Certified correlations of the spin-2 Heisenberg chain with biquadratic exchange

Each site n ∈ ℤ has a spin Sₙ of length 2 (ħ = 1), and

H = Σₙ [Sₙ·Sₙ₊₁ + 0.1 (Sₙ·Sₙ₊₁)²].

Bound the mean of O = (Sₙ·Sₙ₊₁)², averaged over n, in every ground state, and then other correlations.

Bounds are rounded outwards (lower ones down, upper ones up). Widths come from the printed bounds.

The spectrum of O runs from 0 to 36. A matrix-product state of bond dimension χ = 48 has energy at most U = −2.3556 per site. A ground state of H is a trial state for H + tΣₙO, so if that operator's energy is at least L(t), then t⟨O⟩ ≥ L(t) − U.

For t = 0.25, that operator is the sum of the translates of

K = S₁·S₂ + 0.35 (S₁·S₂)².

The lowest sectors of K begin at 3.75 for total spin 1, 0.15 for 2 and 0 for 3. So ⟨O⟩ ≥ (0 + 2.3556)/0.25 ≥ 9.422.

For t = −0.25, take

K = 0.5 S₁·S₂ + 0.5 S₂·S₃ − 0.075 (S₁·S₂)² − 0.075 (S₂·S₃)².

The lowest sectors of K begin at −6.666 for total spin 1, −8.96605 for 2 and −5.841 for 3. So ⟨O⟩ ≤ (−8.967 + 2.3556)/(−0.25) ≤ 26.446.

Averaged over translations, any state's density matrix on S₁…S₅ has equal marginals on its first and last four spins. Minimizing the energy over all such matrices, at round values of t picked with hindsight from the optimization below, gives:

t | L(t) | ⟨O⟩
−0.1 | −4.8608 | ≤ 25.052
−0.05 | −3.6073 | ≤ 25.034
−0.02 | −2.86224 | ≤ 25.332
0.01 | −2.13308 | ≥ 22.252
0.02 | −1.92019 | ≥ 21.770
0.05 | −1.4669 | ≥ 17.774

With t optimized for each side, and shown rounded, the interval closes as follows. Each row rests on separate certificates, which are not printed. At infinite t, H drops out, which leaves a bound on O alone, such as an end of its spectrum. Widths are fractions of the operator's spectral range.

cluster | L(0) | best t (lower, upper) | ⟨O⟩ | width | time
S₁S₂ | −2.50001 | 0.025, −∞ | 19.223 to 36 | 47% | 0.04 s
S₁S₂S₃ | −2.398 | 0.01317, −0.1536 | 22.202 to 26.413 | 12% | 0.09 s
S₁…S₄ | −2.398 | 0.015695, −0.1533 | 22.473 to 26.413 | 11% | 0.2 s
S₁…S₅ | −2.373 | 0.01519, −0.06298 | 22.542 to 25.024 | 6.9% | 1 s

Without any U, S₁…S₅ allows 3.714 to 25.906; with U = −1.99999 (χ = 1), 11.238 to 25.842; with U = −2.29 (χ = 2), 18.691 to 25.467; with U = −2.3458 (χ = 4), 21.905 to 25.150.

The same method bounds other means. The last two columns, from the density matrix that gives L(0) and from the trial state, are uncertified.

operator | spectral range | proved on S₁…S₅ | width | at L(0) | trial state
Sₙ·Sₙ₊₁ | 10 | −4.858 to −4.609 | 2.5% | −4.794 | −4.675
(Sₙ·Sₙ₊₁)² | 36 | 22.542 to 25.024 | 6.9% | 24.220 | 23.193
Sₙ·Sₙ₊₂ | 10 | 2.649 to 3.828 | 12% | 3.382 | 2.954
Sₙ·Sₙ₊₃ | 10 | −4.035 to −1.851 | 22% | −3.175 | −2.234

These averages over n have consequences. The spins Sₙ and Sₙ₊₁ are entangled for at least some n, as −4.609 < −4, the limit for separable states.